Ground-state bootstrap of a loop of four Josephson junctions

Superconducting islands 1, 2 and 3 and the ground, 0, are joined by the junctions 1–0 (area 0.5), 1–3, 2–0 and 2–3 (flux phase π). A junction of the default area, 1, has capacitance C and Josephson energy 3, in units of e²/2C. H = 4nᵀc⁻¹n + V, where c is the capacitance matrix in units of C, nⱼ = −i ∂/∂φⱼ counts Cooper pairs, with no cut-off, and
  V = −1.5 cos φ₁ − 3 cos φ₂ − 3 cos(φ₁ − φ₃) + 3 cos(φ₂ − φ₃).
Bound the ground energy E₀ on both sides.

Bounds, including derived ones, are rounded outwards (lower ones down, upper ones up). Gaps and growth factors come from the printed numbers.

Here c = [1.5, 0, −1; 0, 2, −1; −1, −1, 2], so the charging energy is 4.8n₁² + 3.2n₁n₂ + 6.4n₁n₃ + 3.2n₂² + 4.8n₂n₃ + 4.8n₃². The ground state is invariant under (φ₁, φ₂, φ₃) → (−φ₁, −φ₂, −φ₃). For an angle θ, write i[H, θ] = 2κm with [θ, m] = i, and V′ = i[m, V]. The stationarity of m sin tθ is the recursion 2κt⟨m cos tθ m⟩ = ⟨V′ sin tθ⟩ − ½κt³⟨cos tθ⟩. For instance, at t = 1:
  θ = φ₁: κ = 4.8, m = (3n₁ + n₂ + 2n₃)/3, V′ = 1.5 sin φ₁ + sin φ₂ + sin(φ₁ − φ₃) + sin(φ₂ − φ₃)
    ⟨m cos θ m⟩ = (15 − 48⟨cos φ₁⟩ + 10⟨cos φ₃⟩ − 15⟨cos 2φ₁⟩ − 10⟨cos(φ₁ + φ₂)⟩ + 10⟨cos(φ₁ − φ₂)⟩ − 10⟨cos(2φ₁ − φ₃)⟩ − 10⟨cos(φ₁ + φ₂ − φ₃)⟩ + 10⟨cos(φ₁ − φ₂ + φ₃)⟩)/192
  θ = φ₁ − φ₃: κ = 3.2, m = 0.5n₁ − 0.25n₂ − 0.5n₃, V′ = 0.75 sin φ₁ − 0.75 sin φ₂ + 3 sin(φ₁ − φ₃) − 0.75 sin(φ₂ − φ₃)
    ⟨m cos θ m⟩ = (60 + 15⟨cos φ₃⟩ − 64⟨cos(φ₁ − φ₃)⟩ − 15⟨cos(φ₁ − φ₂)⟩ − 15⟨cos(2φ₁ − φ₃)⟩ + 15⟨cos(φ₁ + φ₂ − φ₃)⟩ − 15⟨cos(φ₁ − φ₂ − φ₃)⟩ − 60⟨cos(2φ₁ − 2φ₃)⟩ + 15⟨cos(φ₁ + φ₂ − 2φ₃)⟩)/256

For a real periodic F, H is the local energy ε = (H exp F)/exp F plus a positive form in the operators ∂ⱼ − ∂ⱼF. Take
  F = 0.2 cos φ₁ + 0.5 cos φ₂ + 0.5 cos(φ₁ − φ₃) − 0.5 cos(φ₂ − φ₃)
  ∂₁F = −0.2 sin φ₁ − 0.5 sin(φ₁ − φ₃)
  ∂₂F = −0.5 sin φ₂ + 0.5 sin(φ₂ − φ₃)
  ∂₃F = 0.5 sin(φ₁ − φ₃) − 0.5 sin(φ₂ − φ₃)
  ε = −1.296 − 0.54 cos φ₁ − 1.4 cos φ₂ + 0.04 cos φ₃ + 0.096 cos 2φ₁ + 0.16 cos(φ₁ + φ₂) − 1.4 cos(φ₁ − φ₃) + 0.04 cos(φ₁ − φ₂) + 0.4 cos 2φ₂ + 1.4 cos(φ₂ − φ₃) + 0.16 cos(2φ₁ − φ₃) − 0.04 cos(φ₁ + φ₂ − φ₃) − 0.16 cos(φ₁ − φ₂ + φ₃) + 0.2 cos(φ₁ − φ₂ − φ₃) − 0.2 cos(2φ₂ − φ₃) + 0.4 cos(2φ₁ − 2φ₃) − 0.2 cos(φ₁ + φ₂ − 2φ₃) + 0.4 cos(2φ₂ − 2φ₃)
A sum of squares proves ε ≥ −3.94, so E₀ ≥ −3.94.

At level L, an operator O combines products of up to L of V's exponentials, and of up to L − 1 with one nⱼ. Every state has ⟨O†O⟩ ≥ 0, and the ground state is stationary and has ⟨O†[H, O]⟩ ≥ 0 too. The least and greatest ⟨H⟩ that they allow bound E₀, by exactly checked semidefinite duals. The gap is from the lower bound to the best trial energy, relative to the energy gained from V, −E₀ ≈ 3.06.

L | operators | lower, from ⟨O†O⟩ alone | lower | upper | gap | seconds
1 | 12 | −3.88 | −3.54 | none | 0.16 | 0.1
2 | 62 | −3.133 | −3.076 | −0.99 | 0.0039 | 6

Trial states give E₀ ≤ −1.46 (a product state) and E₀ ≤ −3.064 (all |nⱼ| ≤ 9). The bootstrap's upper bound can't pass about −2.58, the ground energy with n shifted by (0.5, 0, 0), whose commutators are the same. With constraints left out at level 2:

restriction | lower | distance from the best trial energy grows by
no exponential multiplies an nⱼ | −3.159 | ×7.9
only multiples of one term's angle | −3.090 | ×2.2
no product of two exponentials | −3.18 | ×9.7
no new operator uses φ₁ | −3.095 | ×2.6
no new operator uses φ₁ − φ₃ | −3.17 | ×8.8

The constraints bound other means too. The last two columns are uncertified.

mean of | certified at level 2, with ⟨H⟩ ≤ the trial energy | an optimum of ⟨O†O⟩ ≥ 0 at level 1 | product state
cos φ₁ | [−0.056, 0.007] | 0.050 | 0.12
cos(φ₁ − φ₃) | [0.505, 0.573] | 0.58 | −0.036
cos φ₂ | [0.505, 0.573] | 0.58 | 0.66
cos(φ₂ − φ₃) | [−0.573, −0.505] | −0.58 | −0.20
n₁² | [0.163, 0.213] | 0.16 | 0.0070
n₁n₂ | [−0.006, 0.006] | 0 within 10⁻⁴ | 0 within 10⁻⁴
n₃² | [0.333, 0.394] | 0.29 | 0.050

O = 0.6 sin φ₁ − sin φ₂ − sin(φ₁ − φ₃) − sin(φ₂ − φ₃) has zero mean, ⟨O[H, O]⟩ ≤ 5.613 and ⟨O²⟩ ≥ 2.115, so E₁ − E₀ ≤ 2.654 (diagonalization gives 2.250). With a flux phase of 0 on junction 2–3 instead, level 2 and a trial state put E₀ in [−3.980, −3.948], lower by at least 0.872. Second-order perturbation theory gives −4.45, which is provably too low. The harmonic approximation min V + ½Σω, with min V ≈ −7.794 and ω ≈ 2.88, 4.56, 4.56, gives −1.794, which is provably too high.